Weighted clusters for the spin-1/2 ring-exchange model on a partly bond-decorated kisrhombille lattice, J = (0.6, 1, 1, 1), K = −0.2

Spins 1/2 sit on the infinite kisrhombille lattice with an extra site on each bond of one kind. Its 2D cell has twelve sites (A, B1, B2, C1 to C3, D1 to D6), and B1(1,0) is B1 shifted by (1,0) cells. Each cell's 24 bonds form four symmetry classes:
class 1, J₁ = 0.6: A–B1, A–B1(1,0), A–B1(0,1), A–B2, A–B2(1,0), A–B2(1,−1) (original bonds, making a connected net)
class 2, J₂ = 1: B1–D2, B1–D3(0,−1), B1–D6, B2–D1, B2–D4(−1,1), B2–D5 (making three-arm stars)
class 3, J₃ = 1: C1–D2, C1–D5, C2–D4, C2–D6, C3–D1, C3–D3 (making three-site paths)
class 4, J₄ = 1: A–C1, A–C1(1,0), A–C2, A–C2(0,1), A–C3, A–C3(1,−1) (original bonds, making a connected net)
H = Σ J Sᵢ·Sⱼ + K Σ R counts each bond once, with K = −0.2 and ħ = 1. Each cell has a term R on the rings A–B1(0,1)–A(0,1)–C2(0,1), A–B1(1,0)–A(1,−1)–C3(1,−1), A–B1(1,0)–A(1,0)–C1(1,0), A–B2(1,−1)–A(1,−1)–C3(1,−1), A–B2(1,0)–A(0,1)–C2(0,1) and A–B2(1,0)–A(1,0)–C1(1,0). It is the cyclic permutation of the four spins plus its inverse. Bound the ground-state energy per site, e.

Bounds are rounded outwards (lower ones down, upper ones up). Unless stated otherwise, gaps and percentages come from the printed numbers.

Let c₁, c₂, c₃, c₄ be the means of ⟨S·S⟩ over each class and r that of ⟨R⟩ over the rings. Then e = 0.3 c₁ + 0.5 c₂ + 0.5 c₃ + 0.5 c₄ − 0.1 r. One bond has S·S = −3/4, 1/4 at total spin 0, 1, with levels −0.45, 0.15 in class 1; −0.75, 0.25 in classes 2, 3 and 4. R lies between −2 and 2. Term by term, e ≥ −(1/2) × 0.45 − (3/2) × 0.75 − (1/2) × 0.4 = −1.5500.

Any state bounds e from above. These repeat a unit along the given cell vectors, perhaps with commuting or disjoint gates on top, so that interval arithmetic can evaluate them on the infinite lattice.
optimized unit | repeated by | e ≤
twelve unentangled spins | (1,0) (0,1) | −0.45 + 10⁻⁶
one 12-site cluster | (1,0) (0,1) | −0.5498
one 12-site cluster joined by one 4-site and two 3-site gates | (1,0) (0,1) | −0.5747

For Anderson's cluster bound, spread one cell's total couplings, 3.6 for c₁, 6 for c₂, 6 for c₃, 6 for c₄ and −1.2 for r, over the matching terms in a cluster, to make an operator W. Averaged over its symmetry copies, ⟨W⟩ = 12e in the ground state, so e ≥ λ/12 for its lowest eigenvalue λ. The weights can be tuned, and other terms added with weights that cancel over equivalent places, since neither changes that average. These are six of 47 clusters tried with tuned weights, each the best trade-off of bound and simplicity in its size range, except V, picked as a weaker contrast:
I, D1 with its two neighbours and four further sites: D1, B2, C3, D3, A(−1,0), A, A(−1,1)
II, D1 with its two neighbours and six further sites: D1, B2, C3, D3, A(−1,0), A, A(−1,1), D5, D4(−1,1)
III, D1 with its two neighbours and eight further sites: D1, B2, C3, D3, A(−1,0), A, A(−1,1), D5, D4(−1,1), C1, C2(−1,1)
IV, D1 with its two neighbours and ten further sites: D1, B2, C3, D3, A(−1,0), A, A(−1,1), D5, D4(−1,1), C1, C2(−1,1), B1, B1(−1,1)
V, B1 with its six neighbours and six further sites: B1, D2, D6, D3(0,−1), A, A(−1,0), A(0,−1), C1, C2, C3(0,−1), B2, B2(0,−1), B2(1,−1)
VI, a class-1 square with twelve of its 27 neighbours: A, B1, A(−1,0), B2, D2, D5, A(0,−1), A(−1,1), C2, C3, C3(0,−1), C2(−1,1), D1, D6, D3(0,−1), D4(−1,1)

The table has certified lower bounds on e, with the number of free weights in brackets. The gap is from a row's best bound to the best trial state's energy, relative to 0.5497, that state's depth below the infinite-temperature energy −0.025.
cluster | sites | bonds by class | equal weights | tuned weights | added pair terms | added four-site terms | gap | seconds
I | 7 | 3+1+2+2 | −0.7814 | −0.7638 (2) | −0.7545 (4) | −0.7428 (8) | 31% | <0.1
II | 9 | 3+3+2+2 | −0.7096 | −0.7017 (3) | −0.6784 (9) | −0.6652 (47) | 16% | 0.6
III | 11 | 3+3+4+6 | −0.6873 | −0.6727 (7) | −0.6658 (18) | not run | 17% | 0.4
IV | 13 | 7+3+4+6 | −0.7008 | −0.6652 (10) | −0.6538 (25) | not run | 14% | 5
V | 13 | 9+3+3+6 | −0.7170 | −0.7025 (2) | −0.6998 (3) | −0.6990 (6) | 23% | 2
VI | 16 | 6+6+4+8 | −0.7116 | −0.7047 (3) | −0.6979 (9) | not run | 22% | 22
On IV, tuned weights close 28% of the gap from −0.7008 and added pair terms 9.0%. The 13 sites of IV beat the 16 of VI by 0.0441.

Number the sites of IV from 1 to 13. Each row's terms share its weight evenly.
for | terms | equal weight | mean in a ground state of that W | tuned weight
c₁ | 2–5 | 18/35 | −0.222 | 1.2
c₁ | 2–6, 2–7 | 36/35 | −0.214 | 2.3
c₁ | 5–12, 5–13 | 36/35 | −0.341 | 0
c₁ | 6–12, 7–13 | 36/35 | −0.469 | 0.1
c₂ | 1–2 | 2 | −0.375 | 2.2
c₂ | 2–8, 2–9 | 4 | −0.370 | 3.8
c₃ | 1–3 | 1.5 | −0.375 | 2.8
c₃ | 3–4 | 1.5 | −0.489 | 2.5
c₃ | 8–10, 9–11 | 3 | −0.438 | 0.7
c₄ | 3–6, 3–7 | 2 | −0.243 | 5.3
c₄ | 5–10, 5–11 | 2 | −0.341 | 0.1
c₄ | 6–10, 7–11 | 2 | −0.382 | 0.6
r | 7–2–6–3 | −0.24 | 0.191 | −0.3
r | 5–2–6–10, 5–2–7–11 | −0.48 | 0.129 | −0.6
r | 5–12–6–10, 5–13–7–11 | −0.48 | 0.751 | −0.3
Equal weights let c₁ be −0.469 on 6–12 but −0.214 on the equivalent 2–6. Tuning gives these two terms the weights 0.050 and 1.2, and both means become −0.302 in a mixture of the tuned W's lowest states. For total Sᶻ = 1/2, 3/2, 5/2, 7/2, 9/2, W's lowest levels are −7.9826, −7.9195, −7.7901, −7.6106, −7.4119, and no other sector goes below the least of them. With these rounded weights, interval Cholesky factorization proves W ≥ −7.9826, so e ≥ −0.6653. The table's −0.6652 comes from a separate certificate, with the weights tuned to seven decimals.

That optimum still tells apart operators that the lattice makes equivalent. Added terms equalize the sets (a), (b) and (c) in turn, each the best of up to four tried, using six of the 15 further free weights.
set | added terms | mean just before its turn | weight
(a) | S·S on 1–10, 1–11 | −0.252 | 0
(a) | S·S on 3–8, 3–9 | −0.163 | 0.8
(a) | S·S on 8–11, 9–10 | −0.246 | −0.8
(b) | S·S on 2–4 | −0.185 | 0.7
(b) | S·S on 8–12, 9–13 | −0.303 | −0.7
(c) | S·S on 1–6, 1–7 | 0.228 | 2.8
(c) | S·S on 4–6, 4–7 | 0.232 | 1.6
(c) | S·S on 5–8, 5–9 | 0.217 | −2.4
(c) | S·S on 6–8, 7–9 | 0.220 | −2
The 15 earlier weights are now 1.1, 1.7, 0.6, 0.2, 2, 4, 2.9, 2.7, 0.4, 5.4, 0.8, −0.2, −0.3, −0.7, −0.2. With this rounding, W ≥ −7.8748, so e ≥ −0.6563, a gain of 0.009. With unrounded weights, the three steps bring 50.8%, 24.7% and 24.5% of the gain. The table's −0.6538 comes from a separate certificate, with all 25 free weights tuned to seven decimals.

The best lower bound is the table's entry for IV with added pair terms, whose certificate isn't printed. So −0.6538 ≤ e ≤ −0.5747, which is 0.1247 to 0.2038 below the unentangled state's −0.45.
uncertified mean | optimum of cluster IV | best trial state | difference × coefficient in e
c₁ | −0.2858 | −0.2094 | 0.0229
c₂ | −0.3360 | −0.3635 | −0.0138
c₃ | −0.3695 | −0.4089 | −0.0197
c₄ | −0.3505 | −0.2515 | 0.0495
r | 0.4003 | −0.0004 | 0.0401
The last column adds up to 0.0790, which differs from cluster IV's gap of 0.0791 owing to rounding.

Retuning cluster IV, without added terms, at other values of K gives these bounds, beside some of its uncertified means:
K | e ≥ | r
−0.8 | −0.9604 | 1.89
−0.6 | −0.7822 | 1.25
−0.4 | −0.7153 | 0.56
0 | −0.6359 | 0.12
0.2 | −0.6468 | −0.34
0.6 | −0.7815 | −0.90
Used as a trial state at another K, the original ground state has energy e + (0.5 r)(K + 0.2), which can't be below that row's bound. Since e ≤ −0.5747, K = 0.2 gives r ≥ (−0.6468 + 0.5747)/0.2 ≥ −0.361 and K = −0.6 gives r ≤ (−0.7822 + 0.5747)/(−0.2) ≤ 1.038.